A donor beside a square quantum well

An electron between hard walls at z = 0 and 1.5 has H = ½p² − 1/r, with r measured from z = −0.375 on the axis, in effective atomic units. In the continuum, enclose E, the lowest level with L_z = 0, measured from (2/9)π².

Bounds are rounded outwards (lower ones down, upper ones up), with the costs Δ rounded down, and θ and the lowest K up. Percentages come from the printed bounds, and the one after “at most” is rounded up.

With ρ the distance in the plane, 1/r ≤ 1/ρ gives the two-dimensional level n = 1/2, E ≥ −2.

Subband n is sin(nπz/1.5). The next six subbands, 2, 3, 4, 5, 6 and 7, cost 3, 8, 15, 24, 35 and 48 times (2/9)π² more than the lowest, or at least Δ = 6.57, 17.5, 32.8, 52.6, 76.7 and 105. Hydrogen's ground state gives ⟨1/r⟩ ≤ √(2⟨K⟩) for the whole kinetic energy K. The ratio of that bound to K's excess over the threshold falls as K grows. So in the higher subbands it is greatest at their lowest K, about 8.78, where it's √17.56/6.57 ≤ θ = 0.64. So 0.36Δ is left after the attraction. Let V(ρ) be the elements of 1/r from the lowest subband, with V₁ the diagonal one. Keeping that subband alone, the planar well of depth V₁ bounds E from above. Completing a square with each higher subband's remaining cost gives the deeper well W = V₁ + ΣV²/(0.36Δ), which bounds it from below. The table shows three of the V. Its W sums five, unrounded, and charges the rest of the variance to the sixth Δ.
ρ | 1/ρ | V₁ | V to 2 | V to 3 | V to 4 | variance of 1/r | W | 0.28/ρ + 0.397
0.06 | 16.7 | 0.948 | 0.25 | 0.076 | 0.044 | 0.070 | 0.975 | 5.06
0.1 | 10.0 | 0.944 | 0.24 | 0.074 | 0.043 | 0.068 | 0.971 | 3.20
0.2 | 5.00 | 0.929 | 0.23 | 0.067 | 0.038 | 0.061 | 0.953 | 1.80
0.4 | 2.50 | 0.876 | 0.19 | 0.047 | 0.026 | 0.041 | 0.893 | 1.10
0.6 | 1.67 | 0.808 | 0.15 | 0.028 | 0.016 | 0.024 | 0.818 | 0.864
1 | 1.00 | 0.671 | 0.088 | 0.0073 | 0.0062 | 0.0079 | 0.674 | 0.677
2 | 0.500 | 0.435 | 0.024 | −0.0011 | 0.0015 | 6.0e-4 | 0.435 | 0.537
3 | 0.333 | 0.311 | 0.0091 | −8.2e-4 | 6.2e-4 | 8.3e-5 | 0.311 | 0.490
4 | 0.250 | 0.240 | 0.0042 | −4.6e-4 | 3.0e-4 | 1.8e-5 | 0.240 | 0.467
The last column is proved to exceed W, so E ≥ −0.397 − 0.28²/(2·0.5²) ≥ −0.554. The mean squared separation along z is 2.25·(31/48 − 0.5/π²) ≈ 1.34, so far out V₁ ≈ 1/ρ − 0.670/ρ³.

Fine staircases put V₁'s level between −0.41026 and −0.40879, so E ≤ −0.40879. All the V² add up to the variance of 1/r in the lowest subband, so W's sum can stop after a few terms, with the remainder charged to the next Δ:
terms | next Δ | lower | gap/binding | seconds
0 | 6.57 | −0.41399 | 1.3% | 0.6
1 | 17.5 | −0.41385 | 1.2% | 0.7
2 | 32.8 | −0.41384 | 1.2% | 0.6
3 | 52.6 | −0.41384 | 1.2% | 0.6
5 | 105 | −0.41384 | 1.2% | 0.7
So one subband misses at most 1.3% of the binding energy, which is taken at the upper bound. The staircases' own error is 29% of the last gap.

The one-subband state has ⟨ρ⟩ ≈ 1.67 and ⟨V₁⟩ ≈ 0.552, and ⟨V²⟩/Δ is 0.0081/6.57 ≈ 0.0012 for 2, 3.4e-4/17.5 ≈ 1.9e-5 for 3, 1.2e-4/32.8 ≈ 3.7e-6 for 4, 1.9e-5/52.6 ≈ 3.6e-7 for 5 and 1.1e-5/76.7 ≈ 1.4e-7 for 6 (uncertified).

Moving the donor (at the centre only odd n couple):
its z | θ | lower | upper | gap/binding
0.75 | 0.36 | −1.0740 | −1.0192 | 5.4%
0.5625 | 0.64 | −1.122 | −0.950 | 18%
0.375 | 0.64 | −0.971 | −0.795 | 22%
0.1875 | 0.64 | −0.7094 | −0.6446 | 10%
0 | 0.64 | −0.5557 | −0.5363 | 3.6%
−0.375 | 0.64 | −0.41384 | −0.40879 | 1.2%